Is there a complete gap above band 2 of a tetragonal lattice with space group P4₂2₁2?

An atom in the infinite continuum has H = −∇² + V with

V = −2 (cos x cos z + cos y cos z) + 4 sin x sin y cos z − 2 (cos x sin 2z − cos y sin 2z).

The coordinates are the phases bᵢ·r of the cell's reciprocal basis, so ∇² = ∂x² + ∂y² + 0.75∂z², with energies in units of ħ²b₁²/2m. Reciprocal vectors G = (h, j, l) have integer entries, and |G|² = h² + j² + 0.75l². Bound Δ = min E₃(k) − max E₂(k), over the whole Brillouin zone of the primitive cell.

Bounds are rounded outwards (lower ones down, upper ones up), and squared distances are rounded up. Percentages and bounds on Δ come from the printed numbers, unless marked “before rounding” or “by slope”.

Term by term V ≥ −(2×2 + 4×1 + 2×2) = −12, and subdividing the cell proves V ≥ v = −5.01.

Symmetry and time reversal leave 1/16 of the zone, a polyhedron with corners Γ = (0, 0, 0), Z = (0, 0, 1/2), X = (1/2, 0, 0), R = (1/2, 0, 1/2), M = (1/2, 1/2, 0) and A = (1/2, 1/2, 1/2), where |k|² ≤ 11/16. Plane waves up to a cutoff give upper bounds. On the rest H(k) ≥ d(G) = (|G| − |k|max)² − 5.01. If every d exceeds −1.2, subtracting Σ V|G⟩⟨G|V/(d + 1.2) over them (Schur) gives a lower matrix, whose levels below −1.2 are lower bounds at every k. Where a coarse search puts the edges, the two matrices give:

G² up to | waves | least d | E₂ at A | E₃ at M
3 | 29 | (√4 − 0.829)² − 5.01 ≈ −3.6 | ≤ −0.974, no lower bound | ≤ −0.567, no lower bound
5.75 | 81 | (√6.75 − 0.829)² − 5.01 ≈ −1.9 | ≤ −1.504, no lower bound | ≤ −1.201, no lower bound
9.75 | 147 | (√10 − 0.829)² − 5.01 ≈ 0.4 | [−1.843, −1.653] | [−1.658, −1.347]
14.75 | 277 | (√15.75 − 0.829)² − 5.01 ≈ 4.8 | [−1.724, −1.705] | [−1.417, −1.395]
20 | 455 | (√20.75 − 0.829)² − 5.01 ≈ 8.9 | [−1.7158, −1.7135] | [−1.4060, −1.4036]

With 455 waves, the symmetry points and corners show that Δ ≤ −1.403 + 1.716 = 0.313:

k | levels for V = 0 | lower bands, roughly | E₂ | E₃
Γ | 0, 3/4 (×2) | −1.83 | [−1.738, −1.736] | [−1.259, −1.256]
Z | 3/16 (×2), 19/16 (×8) | −1.79 | [−1.787, −1.784] | [−1.265, −1.261]
X | 1/4 (×2), 1 (×4) | −1.75 | [−1.755, −1.753] | [−1.341, −1.338]
R | 7/16 (×4) | −1.75 | [−1.753, −1.750] | [−1.347, −1.343]
M | 1/2 (×4) | −1.71 | [−1.717, −1.714] | [−1.406, −1.403]
A | 11/16 (×8) | −1.71 | [−1.716, −1.713] | [−1.405, −1.401]

In between, use that H(k) − |k|² is affine in k. Cut the domain into eight cells and freeze the two lowest states of each centre. Their top Ritz value is at least E₂ and convex in k, so the corners prove E₂ ≤ −1.572:

corners (worst 6 cells) | top Ritz value there
(1/4, 1/4, 1/4), X, R, A | −1.682, −1.638, −1.689, −1.572
(1/4, 1/4, 1/4), X, M, A | −1.680, −1.625, −1.637, −1.583
Γ, X, R, (1/4, 1/4, 1/4) | −1.601, −1.666, −1.624, −1.693
Γ, Z, R, (1/4, 1/4, 1/4) | −1.618, −1.718, −1.612, −1.694
(1/4, 1/4, 0), X, M, (1/4, 1/4, 1/4) | −1.702, −1.666, −1.614, −1.681
(1/4, 1/4, 1/4), (1/4, 1/4, 1/2), R, A | −1.693, −1.728, −1.674, −1.614

For E₃, cut the domain afresh, and in each cell add to the lower matrix a large multiple of the projector on the centre's two lowest states. That has rank two, so the least eigenvalue μ is still at most E₃. For any point c, μ − |k − c|² is concave in k, so its least value at the corners bounds the whole cell. With rounded entries this gives E₃ ≥ −1.528:

corners (worst 6 cells) | μ there | c | squared distance to c | least difference
(1/4, 1/4, 1/4), X, R, A | −1.374, −1.359, −1.365, −1.463 | (0.5, 0.31, 0.31) | 0.069, 0.169, 0.124, 0.064 | −1.528
(1/4, 1/4, 1/4), X, M, A | −1.362, −1.381, −1.440, −1.439 | (0.5, 0.31, 0.25) | 0.067, 0.143, 0.083, 0.083 | −1.524
(1/4, 1/4, 1/4), (1/4, 1/4, 1/2), R, A | −1.352, −1.351, −1.392, −1.468 | (0.5, 0.33, 0.5) | 0.116, 0.069, 0.109, 0.029 | −1.501
(1/4, 1/4, 0), X, M, (1/4, 1/4, 1/4) | −1.353, −1.387, −1.470, −1.353 | (0.5, 0.33, 0) | 0.069, 0.109, 0.029, 0.116 | −1.499
Γ, Z, R, (1/4, 1/4, 1/4) | −1.276, −1.279, −1.412, −1.349 | (0.33, 0, 0.33) | 0.191, 0.131, 0.051, 0.074 | −1.467
Γ, X, R, (1/4, 1/4, 1/4) | −1.307, −1.375, −1.385, −1.363 | (0.32, 0, 0.26) | 0.154, 0.084, 0.076, 0.068 | −1.461

Conversely, E₂ ≥ −1.7158 at A and E₃ ≤ −1.4036 at M, so Δ ≤ 0.3122. The slack is the distance to that, as a share of its size. Now bisect the worst cell repeatedly, each half keeping its parent's bound if that is better. Here the corner values and distances aren't rounded. For comparison, the last column uses only that √(E + 5.01) has slope at most 1 in k, with at least as many cells.

cells | max E₂ ≤ | min E₃ ≥ | Δ ≥ | slack | time | Δ ≥, by slope
3 + 3 | −1.484 | −1.604 | −0.120 | 138% | 1.5 s | −3.090
8 + 8 | −1.572 | −1.527 | 0.045 | 86% | 5.9 s | −2.320
40 + 40 | −1.676 | −1.424 | 0.252 | 19% | 37 s | −1.276
200 + 200 | −1.707 | −1.407 | 0.300 | 3.9% | 180 s | −0.521
800 + 200 | −1.7134 | −1.4066 | 0.3068 | 1.7% | 260 s | −0.182

So 0.3068 ≤ Δ ≤ 0.3122, and the gap is complete. Before rounding, the cutoff's uncertainty in the two levels behind the upper bound makes up 87% of this interval. The cells that could still hold the edges are too spread out to locate them.

The same proof at other depths gives:

V scaled by | max E₂ | min E₃ | Δ
0.25 | [0.364, 0.366] | [0.352, 0.354] | [−0.014, −0.010]
0.5 | [−0.259, −0.253] | [−0.066, −0.064] | [0.187, 0.195]
0.75 | [−0.958, −0.949] | [−0.678, −0.676] | [0.271, 0.282]
1 | [−1.7158, −1.7134] | [−1.4066, −1.4036] | [0.3068, 0.3122]

The gap opens between 0.25 and 0.5 times this depth.